Three particles on a line with contact forces, of masses 1, 4 and 1

In the 1D continuum (ħ = 1), three particles with masses 1, 4 and 1 have
H = p₁²/2 + p₂²/8 + p₃²/2 − 2δ(x₁₂) − 3δ(x₁₃) − 2δ(x₂₃).
E is the bottom of the spectrum at zero total momentum, with no exchange symmetry imposed. Here xᵢⱼ = xᵢ − xⱼ.

Final and intermediate bounds are rounded outwards (lower ones down, upper ones up). Percentage gaps come from the printed bounds.

1. Pairs. If the momentum k is conjugate to a separation x, the lowest level of ak² − gδ(x) is −g²/(4a). A sum of such terms is at least the sum of their minima, and repulsions can be dropped. If each particle splits its kinetic energy equally among its pairs, they get a = 5/16, 1/2, 5/16, and E ≥ −(2·4/(5/16) + 9/(1/2))/4 = −10.9.

2. Better shares. Each of these momenta is conjugate to its pair's separation, and is squared using p₁ + p₂ + p₃ = 0:
k₁₂ = 5p₁/8 − 3p₂/8, k₁₂² = 5p₁²/8 + 3p₂²/8 − 15p₃²/64
k₁₃ = p₁/2 − p₃/2, k₁₃² = p₁²/2 − p₂²/4 + p₃²/2
k₂₃ = p₂/3 − 2p₃/3, k₂₃² = −2p₁²/9 + p₂²/3 + 2p₃²/3
The kinetic energy is at least 32k₁₂²/77 + 29k₁₃²/44 + 45k₂₃²/112, term by term:
p₁²: (5/8)(32/77) + (1/2)(29/44) − (2/9)(45/112) = 1/2
p₂²: (3/8)(32/77) − (1/4)(29/44) + (1/3)(45/112) = 1/8
p₃²: −(15/64)(32/77) + (1/2)(29/44) + (2/3)(45/112) = 1/2
So E ≥ −(4/(32/77) + 9/(29/44) + 4/(45/112))/4 ≥ −8.309.

3. Local energy. The kinks of ψ = exp(−0.1(16|x₁₂| + 15|x₁₃| + 16|x₂₃|)) cancel every δ. With the particles in a given order, ψ decays along each gap at a rate that sums the coefficients across it. Let Q = Σ (change of rate at a particle)²/(its mass). With rates in units of 0.1, Hψ/ψ = −0.005Q. Up to symmetry, with relative multiplicities marked ×, the orders are
123: rates 31, 31; Q = 31² + 31² = 1922
132 (×2): rates 31, 32; Q = 31² + 1² + 32²/4 = 1218
By Barta's inequality the worst order, 123, gives E ≥ −0.005·1922 = −9.61.

4. The same ψ as a trial state. An order's weight is its relative multiplicity (1 unless marked) over the product of its rates:
Σ weights = 1/961 + 2/992 = 47/15376 ≤ 0.0030568,
Σ weights·Q = 1922/961 + 2436/992 = 1105/248 ≥ 4.4556,
so E ≤ −0.005·4.4556/0.0030568 ≤ −7.288.

Result: −8.309 ≤ E ≤ −7.288. Relative to the trial state's total binding, 7.288, the gaps are 49.6% (equal shares), 14.0% (tuned shares) and 31.9% (local energy). Orders equivalent to 123 hold 34.0% of ψ², and those equivalent to 132, with the largest weight, hold 66.0%.

The same argument bounds each pair of fragments. Their largest Q add up to one of these values, each shown for one split:
23 and 1: 16²/4 + 16² = 320
13 and 2: 15² + 15² = 450
So the break-up threshold is at least −0.005·450 = −2.25, and the cluster is bound by at least 5.038.

Second case. Three particles with masses 4, 1 and 1 have
H = p₁²/8 + p₂²/2 + p₃²/2 − 6δ(x₁₂) − 3δ(x₁₃) − δ(x₂₃).

1. Pairs. If each particle splits its kinetic energy equally among its pairs, they get a = 5/16, 5/16, 1/2, and E ≥ −(36/(5/16) + 9/(5/16) + 1/(1/2))/4 = −36.5.

2. Better shares. Each of these momenta is conjugate to its pair's separation, and is squared using p₁ + p₂ + p₃ = 0:
k₁₂ = p₁/5 − 0.8p₂, k₁₂² = p₁²/5 + 0.8p₂² − 0.16p₃²
k₁₃ = 0.07p₁ − 0.93p₃, k₁₃² = 0.07p₁² − 0.0651p₂² + 0.93p₃²
k₂₃ = p₂/4 − 3p₃/4, k₂₃² = −3p₁²/16 + p₂²/4 + 3p₃²/4
The kinetic energy is at least 0.611k₁₂² + 0.503k₁₃² + 0.173k₂₃², term by term:
p₁²: 0.2·0.611 + 0.07·0.503 − (3/16)·0.173 ≤ 1/8
p₂²: 0.8·0.611 − 0.0651·0.503 + (1/4)·0.173 ≤ 1/2
p₃²: −0.16·0.611 + 0.93·0.503 + (3/4)·0.173 ≤ 1/2
So E ≥ −(36/0.611 + 9/0.503 + 1/0.173)/4 ≥ −20.65.

3. Local energy. The kinks of ψ = exp(−0.1(48|x₁₂| + 24|x₁₃| + 5|x₂₃|)) cancel every δ. With rates in units of 0.1, Hψ/ψ = −0.005Q. Up to symmetry the orders are
123: rates 72, 29; Q = 72²/4 + 43² + 29² = 3986
132: rates 72, 53; Q = 72²/4 + 19² + 53² = 4466
213: rates 53, 29; Q = 53² + 24²/4 + 29² = 3794
By Barta's inequality the worst order, 132, gives E ≥ −0.005·4466 = −22.33.

4. The same ψ as a trial state.
Σ weights = 1/2088 + 1/3816 + 1/1537 = 77/55332 ≤ 0.0013916,
Σ weights·Q = 3986/2088 + 4466/3816 + 3794/1537 ≥ 5.5477,
so E ≤ −0.005·5.5477/0.0013916 ≤ −19.93.

Result: −20.65 ≤ E ≤ −19.93. Relative to the trial state's total binding, 19.93, the gaps are 83.1% (equal shares), 3.6% (tuned shares) and 12.0% (local energy). Orders equivalent to 132 hold 18.8% of ψ², and those equivalent to 213, with the largest weight, hold 46.8%.

The same argument bounds each pair of fragments. Their largest Q add up to one of these values, each shown for one split:
23 and 1: 5² + 5² = 50
13 and 2: 24²/4 + 24² = 720
12 and 3: 48²/4 + 48² = 2880
So the break-up threshold is at least −0.005·2880 = −14.4, and the cluster is bound by at least 5.53.

Third case. Three particles with masses 1, 4 and 1 have
H = p₁²/2 + p₂²/8 + p₃²/2 − δ(x₁₂) − 2δ(x₁₃) − 4δ(x₂₃).

1. Pairs. If each particle splits its kinetic energy equally among its pairs, they get a = 5/16, 1/2, 5/16, and E ≥ −(1/(5/16) + 4/(1/2) + 16/(5/16))/4 = −15.6.

2. Better shares. Each of these momenta is conjugate to its pair's separation, and is squared using p₁ + p₂ + p₃ = 0:
k₁₂ = 0.9p₁ − p₂/10, k₁₂² = 0.9p₁² + p₂²/10 − 0.09p₃²
k₁₃ = 0.8p₁ − p₃/5, k₁₃² = 0.8p₁² − 0.16p₂² + p₃²/5
k₂₃ = 0.3p₂ − 0.7p₃, k₂₃² = −0.21p₁² + 0.3p₂² + 0.7p₃²
The kinetic energy is at least 0.248k₁₂² + 0.504k₁₃² + 0.602k₂₃², term by term:
p₁²: 0.9·0.248 + 0.8·0.504 − 0.21·0.602 ≤ 1/2
p₂²: 0.1·0.248 − 0.16·0.504 + 0.3·0.602 ≤ 1/8
p₃²: −0.09·0.248 + 0.2·0.504 + 0.7·0.602 ≤ 1/2
So E ≥ −(1/0.248 + 4/0.504 + 16/0.602)/4 ≥ −9.64.

3. Local energy. The kinks of ψ = exp(−0.2(4|x₁₂| + 5|x₁₃| + 16|x₂₃|)) cancel every δ. With rates in units of 0.2, Hψ/ψ = −0.02Q. Up to symmetry the orders are
123: rates 9, 21; Q = 9² + 12²/4 + 21² = 558
132: rates 9, 20; Q = 9² + 11² + 20²/4 = 302
213: rates 20, 21; Q = 20²/4 + 1² + 21² = 542
By Barta's inequality the worst order, 123, gives E ≥ −0.02·558 = −11.16.

4. The same ψ as a trial state.
Σ weights = 1/189 + 1/180 + 1/420 = 5/378 ≤ 0.013228,
Σ weights·Q = 558/189 + 302/180 + 542/420 = 373/63 ≥ 5.9206,
so E ≤ −0.02·5.9206/0.013228 ≤ −8.95.

Result: −9.64 ≤ E ≤ −8.95. Relative to the trial state's total binding, 8.95, the gaps are 74.3% (equal shares), 7.7% (tuned shares) and 24.7% (local energy). Orders equivalent to 123 hold 40.0% of ψ², and those equivalent to 132, with the largest weight, hold 42.0%.

The same argument bounds each pair of fragments. Their largest Q add up to one of these values, each shown for one split:
23 and 1: 16²/4 + 16² = 320
13 and 2: 5² + 5² = 50
12 and 3: 4² + 4²/4 = 20
So the break-up threshold is at least −0.02·320 = −6.4, and the cluster is bound by at least 2.55.